Which excitation classes a density-matrix bound needs: hydrogen selenide (H₂Se), (8e, 6o)

The model geometry is C2v, with these bond lengths in Å: each Se–H 1.47. Angle: H1–Se–H2 91°. H is the Coulomb Hamiltonian of 8 electrons in the 6 natural orbitals of a ¹A₁ CASSCF/cc-pVDZ solution, with 14 inner orbitals (7 a₁, 1 a₂, 3 b₁, 3 b₂) kept full. This finite model is defined by its integrals in double precision, and its lower bounds say nothing about the continuum.

Orbitals (C2v labels; main atomic weights):
1 (b₁): Se 4pπ
2 (a₁): on Se; Se 4s 86%, H 1s 11%
3 (a₁): σ(Se–H); Se 4p 65%, H 1s 34%
4 (b₂): σ(Se–H); Se 4p 49%, H 1s 49%
5 (b₂): σ*(Se–H); Se 4p 50%, H 1s 48%
6 (a₁): σ*(Se–H); H 1s 50%, Se 4p 32%

The determinant Φ with occupations |222200⟩ lies at −2400.9703 hartree. E is H's lowest singlet eigenvalue, in millihartree (mEh) from there, and −E will be called the correlation energy. If operators are sorted by whether each index is filled or empty in Φ, which classes tighten the lower bound?

Energy bounds are rounded outwards (lower ones down, upper ones up). The gaps and percentages that follow come from the printed numbers.

⟨H⟩ is linear in the one- and two-electron density matrices (the moments), so its minimum under conditions that every state obeys is a lower bound, here certified in interval arithmetic. The minimizing moments are called the optimum. With annihilators a, occupations n = a†a and their total N, ⟨B†B⟩ ≥ 0 for any linear combination B of monomials aa (D), a†a† (Q) or a†a (G). For aaa (T1) or a†aa (T2), the three-electron terms cancel in ⟨B†B + BB†⟩ ≥ 0. The moments are spin-invariant, and obey the sum rules ⟨X(N − 8)⟩ = ⟨XS_z⟩ = 0 for X = 1 or a†a.

Full CI (37 ¹A₁ functions) gives a state Ψ with the leading weights |222200⟩ 0.969, |221111⟩ 0.012, |222020⟩ 0.0065, |220220⟩ 0.0037, |220202⟩ 0.0030, |222002⟩ 0.0029 and occupations 1.999, 1.997, 1.973, 1.969, 0.036, 0.026. Ψ proves E ≤ −37.0618 and is numerically exact, so a lower bound's gap to that is its own slack. DQG gives E ≥ −38.176 in 0.07 s, a gap of 1.1142 mEh, or 3.0% of the correlation energy.

Write o for an annihilator on the filled orbitals 1, 2, 3 and 4, and v for one on the empty 5 and 6. The column Φ has ⟨B†B⟩, or ⟨B†B + BB†⟩, in Φ for a monomial B on distinct spin orbitals. Moments are uncertified. Barring one class of monomials from the B of DQG gives:
class | monomials | Φ | E ≥ without it | factor on the gap
oo (D) | C(8,2) = 28 | 1 | −38.926 | ×1.67
ov (D) | 8×4 = 32 | 0 | −38.338 | ×1.15
vv (D) | C(4,2) = 6 | 0 | −38.926 | ×1.67
o†o† (Q) | C(8,2) = 28 | 0 | −44.53 | ×6.70
o†v† (Q) | 8×4 = 32 | 0 | −39.72 | ×2.39
v†v† (Q) | C(4,2) = 6 | 1 | −43.14 | ×5.46
o†o (G) | 8×8 = 64 | 0 | −39.33 | ×2.04
o†v (G) | 8×4 = 32 | 0 | −42.35 | ×4.75
v†o (G) | 4×8 = 32 | 1 | −42.25 | ×4.66
v†v (G) | 4×4 = 16 | 0 | −39.32 | ×2.03

Without oo, the optimum violates D, for example on orbitals 3, 4 [σ(Se–H)] and 6 [σ*(Se–H)]. Take B₁ = a₃↓a₃↑, B₂ = a₄↓a₄↑ and B₃ = a₆↓a₆↑.
rounded mean of | Ψ | optimum
B₁†B₁ = n₃↑n₃↓ | 0.9800 | 0.9814
B₂†B₂ = n₄↑n₄↓ | 0.9782 | 0.9799
B₃†B₃ = n₆↑n₆↓ | 0.0070 | 0.0066
B₁†B₂ = a†₃↑a†₃↓a₄↓a₄↑ | 0.0078 | 0.0083
B₁†B₃ = a†₃↑a†₃↓a₆↓a₆↑ | −0.0550 | −0.0640
B₂†B₃ = a†₄↑a†₄↓a₆↓a₆↑ | −0.0535 | −0.0566
For B = B₁ + B₂ + 14B₃, the last column gives ⟨B†B⟩ = 0.9814 + 0.9799 + 196×0.0066 + 2×0.0083 − 28×0.0640 − 28×0.0566 = −0.1053, against 0.3078 in Ψ.

Without o†o†, the optimum violates Q, for example on orbitals 4 [σ(Se–H)] and 5 [σ*(Se–H)]. Take B₁ = a†₅↑a†₅↓ and B₂ = a†₄↑a†₄↓.
rounded mean of | Ψ | optimum
B₁†B₁ = (1−n₅↑)(1−n₅↓) = 1 − n₅↑ − n₅↓ + n₅↑n₅↓ | 0.976 | 0.972
B₂†B₂ = (1−n₄↑)(1−n₄↓) = 1 − n₄↑ − n₄↓ + n₄↑n₄↓ | 0.010 | 0.004
B₁†B₂ = a₅↓a₅↑a†₄↑a†₄↓ = a†₄↑a†₄↓a₅↓a₅↑ | −0.080 | −0.099
In the last column the cross term's size exceeds the Cauchy–Schwarz limit √(0.972×0.004) = 0.062. For B = B₁ + 7B₂, ⟨B†B⟩ = 0.972 + 49×0.004 − 14×0.099 = −0.218, against 0.346 in Ψ.

Without o†v, the optimum violates G, for example on orbitals 3, 4 [σ(Se–H)] and 5, 6 [σ*(Se–H)]. Take B₁ = a†₅↓a₄↓, B₂ = a†₄↑a₅↑ and B₃ = a†₃↑a₆↑.
rounded mean of | Ψ | optimum
B₁†B₁ = n₄↓(1−n₅↓) = n₄↓ − n₄↓n₅↓ | 0.976 | 0.980
B₂†B₂ = (1−n₄↑)n₅↑ = n₅↑ − n₄↑n₅↑ | 0.010 | 0.014
B₃†B₃ = (1−n₃↑)n₆↑ = n₆↑ − n₃↑n₆↑ | 0.006 | 0.013
B₁†B₂ = a†₄↓a₅↓a†₄↑a₅↑ = a†₄↑a†₄↓a₅↓a₅↑ | −0.080 | −0.118
B₁†B₃ = a†₄↓a₅↓a†₃↑a₆↑ = −a†₃↑a†₄↓a₆↑a₅↓ | 0.054 | 0.114
B₂†B₃ = a†₅↑a₄↑a†₃↑a₆↑ = −a†₃↑a†₅↑a₆↑a₄↑ | −0.007 | 0.000
For B = B₁ + 3B₂ − 3B₃, the last column gives ⟨B†B⟩ = 0.980 + 9×0.014 + 9×0.013 − 6×0.118 − 6×0.114 − 18×0.000 = −0.169, against 0.442 in Ψ.

Now add one three-index class to DQG. An eigenvalue is the least value of a condition's mean square over B with coefficients of norm 1, here at the DQG optimum (– if above −10⁻⁵).
class | monomials | Φ | eigenvalue | E ≥ | gap closed
ooo (T1) | C(8,3) = 56 | 1 | – | −38.176 | 0%
oov (T1) | C(8,2)×4 = 112 | 0 | −0.00077 | −38.063 | 10%
ovv (T1) | 8×C(4,2) = 48 | 0 | – | −38.176 | 0%
vvv (T1) | C(4,3) = 4 | 1 | – | −38.176 | 0%
o†oo (T2) | 8×C(8,2) = 224 | 0 | −0.00079 | −38.001 | 16%
o†ov (T2) | 8×8×4 = 256 | 0 | −0.00083 | −37.828 | 31%
o†vv (T2) | 8×C(4,2) = 48 | 1 | – | −38.176 | 0%
v†oo (T2) | 4×C(8,2) = 112 | 1 | – | −38.176 | 0%
v†ov (T2) | 4×8×4 = 128 | 0 | −0.00082 | −37.997 | 16%
v†vv (T2) | 4×C(4,2) = 24 | 0 | −0.00032 | −38.139 | 3.3%

Within o†ov, the DQG optimum violates T2, for example on orbitals 3, 4 [σ(Se–H)] and 5 [σ*(Se–H)]. Take B₁ = a†₄↓a₅↑a₃↑ and B₂ = a†₃↓a₅↑a₄↑ (braces are anticommutators).
rounded mean of | Ψ | DQG
{B₁†, B₁} = n₃↑(1−n₄↓)n₅↑ + (1−n₃↑)n₄↓(1−n₅↑) = n₄↓ − n₃↑n₄↓ + n₃↑n₅↑ − n₄↓n₅↑ | 0.0097 | 0.0112
{B₂†, B₂} = (1−n₃↓)n₄↑n₅↑ + n₃↓(1−n₄↑)(1−n₅↑) | 0.0069 | 0.0046
{B₁†, B₂} = −[n₅↑ + (1−n₅↑)]a†₃↑a†₃↓a₄↓a₄↑ = −a†₃↑a†₃↓a₄↓a₄↑ | −0.0078 | −0.0078
In the last column the cross term's size exceeds the Cauchy–Schwarz limit √(0.0112×0.0046) = 0.0072. For B = 2B₁ + 3B₂, ⟨B†B + BB†⟩ = 4×0.0112 + 9×0.0046 − 12×0.0078 = −0.0074, against 0.0073 in Ψ. Alone, this 2×2 block gives E ≥ −38.108, closing 6.1% of the gap.

Two classes in the same B also bring their cross terms. The best six of the 21 pairs within T1 or T2:
pair | their separate shares | E ≥ | gap closed
o†ov with v†oo | 31% and 0% | −37.458 | 64%
o†oo with v†ov | 16% and 16% | −37.562 | 55%
o†ov with v†ov | 31% and 16% | −37.656 | 47%
o†oo with o†ov | 16% and 31% | −37.715 | 41%
o†ov with v†vv | 31% and 3.3% | −37.789 | 35%
o†ov with o†vv | 31% and 0% | −37.827 | 31%

Across o†ov and v†oo, the DQG optimum violates T2, for example on orbitals 1 [Se 4pπ], 3, 4 [σ(Se–H)] and 5, 6 [σ*(Se–H)]. Take B₁ = a†₆↓a₃↑a₁↓, B₂ = a†₅↓a₄↑a₁↓, B₃ = a†₄↓a₅↑a₁↓ and B₄ = a†₁↑a₆↑a₃↑, with {B₂†, B₄} = {B₃†, B₄} = 0.
rounded mean of | Ψ | DQG
{B₁†, B₁} = n₁↓n₃↑(1−n₆↓) + (1−n₁↓)(1−n₃↑)n₆↓ = n₆↓ + n₁↓n₃↑ − n₁↓n₆↓ − n₃↑n₆↓ | 0.97982 | 0.98110
{B₂†, B₂} = n₁↓n₄↑(1−n₅↓) + (1−n₁↓)(1−n₄↑)n₅↓ | 0.97584 | 0.97708
{B₃†, B₃} = n₁↓(1−n₄↓)n₅↑ + (1−n₁↓)n₄↓(1−n₅↑) | 0.01027 | 0.01115
{B₄†, B₄} = (1−n₁↑)n₃↑n₆↑ + n₁↑(1−n₃↑)(1−n₆↑) | 0.00751 | 0.00647
{B₁†, B₂} = −[n₁↓ + (1−n₁↓)]a†₃↑a†₅↓a₆↓a₄↑ = −a†₃↑a†₅↓a₆↓a₄↑ | −0.00760 | −0.00821
{B₁†, B₃} = −[n₁↓ + (1−n₁↓)]a†₃↑a†₄↓a₆↓a₅↑ = −a†₃↑a†₄↓a₆↓a₅↑ | −0.05562 | −0.05590
{B₁†, B₄} = −[n₃↑ + (1−n₃↑)]a†₁↑a†₁↓a₆↓a₆↑ = −a†₁↑a†₁↓a₆↓a₆↑ | 0.02065 | 0.02692
{B₂†, B₃} = −[n₁↓ + (1−n₁↓)]a†₄↑a†₄↓a₅↓a₅↑ = −a†₄↑a†₄↓a₅↓a₅↑ | 0.08022 | 0.08873
For B = 2B₁ − 3B₂ + 30B₃ − 7B₄, the last column gives ⟨B†B + BB†⟩ = 4×0.98110 + 9×0.97708 + 900×0.01115 + 49×0.00647 + 12×0.00821 − 120×0.05590 − 28×0.02692 − 180×0.08873 = −0.26449, against 0.71183 in Ψ. Alone, this 4×4 block gives E ≥ −38.165, closing 1.0% of the gap.

Across o†oo and v†ov, the DQG optimum violates T2, for example on orbitals 3, 4 [σ(Se–H)] and 5, 6 [σ*(Se–H)]. Take B₁ = n₃↑a₄↑, B₂ = n₄↓a₄↑, B₃ = a†₄↓a₃↓a₃↑ and B₄ = a†₅↑a₆↑a₃↑, with {B₂†, B₄} = 0.
rounded mean of | Ψ | DQG
{B₁†, B₁} = n₃↑n₄↑ + n₃↑(1−n₄↑) = n₃↑ | 0.98658 | 0.98638
{B₂†, B₂} = n₄↑n₄↓ + (1−n₄↑)n₄↓ | 0.98431 | 0.98387
{B₃†, B₃} = n₃↑n₃↓(1−n₄↓) + (1−n₃↑)(1−n₃↓)n₄↓ | 0.01610 | 0.01532
{B₄†, B₄} = n₃↑(1−n₅↑)n₆↑ + (1−n₃↑)n₅↑(1−n₆↑) | 0.01386 | 0.01067
{B₁†, B₂} = n₃↑n₄↑n₄↓ + n₃↑(1−n₄↑)n₄↓ = n₃↑n₄↓ | 0.97716 | 0.97699
{B₁†, B₃} = −a†₄↓a₃↓a₃↑a†₃↑a†₄↑a₃↑ = −a†₄↑a†₄↓a₃↓a₃↑ | −0.00782 | −0.00777
{B₁†, B₄} = −a†₅↑a₆↑a₃↑a†₃↑a†₄↑a₃↑ = −a†₄↑a†₅↑a₆↑a₃↑ | −0.00627 | −0.00500
{B₂†, B₃} = a†₄↑a†₄↓a₄↓a†₄↓a₃↓a₃↑ = a†₄↑a†₄↓a₃↓a₃↑ | 0.00782 | 0.00777
{B₃†, B₄} = [n₃↑ + (1−n₃↑)]a†₃↓a†₅↑a₆↑a₄↓ = a†₃↓a†₅↑a₆↑a₄↓ | 0.00760 | 0.00821
For B = 3B₁ − 3B₂ + 4B₃ − 2B₄, the last column gives ⟨B†B + BB†⟩ = 9×0.98638 + 9×0.98387 + 16×0.01532 + 4×0.01067 − 18×0.97699 − 24×0.00777 + 12×0.00500 − 24×0.00777 − 16×0.00821 = −0.01009, against 0.04045 in Ψ. Alone, this 4×4 block gives E ≥ −38.154, closing 2.0% of the gap.

From the best pair, classes are added according to the eigenvalue that they expose at the last optimum.
added | eigenvalue | spin-adapted operators | E ≥ | gap over −E | DQG gap closed | seconds
o†ov, v†oo | −0.0010 | 140 | −37.458 | 1.1% | 64% | 0.08
v†ov | −0.00035 | 188 | −37.2328 | 0.46% | 85% | 0.1
v†vv | −0.00014 | 198 | −37.1337 | 0.19% | 94% | 0.2
o†oo | −0.00005 | 286 | −37.0930 | 0.084% | 97% | 0.3
o†vv | −0.00002 | 306 | −37.0657 | 0.011% | 99.6% | 0.3
ooo, oov, ovv, vvv | not calculated | 396 | −37.0655 | 0.010% | 99.7% | 0.2

With 35% of the operators, o†ov and v†oo bring 65% of what all of T1 and T2 bring.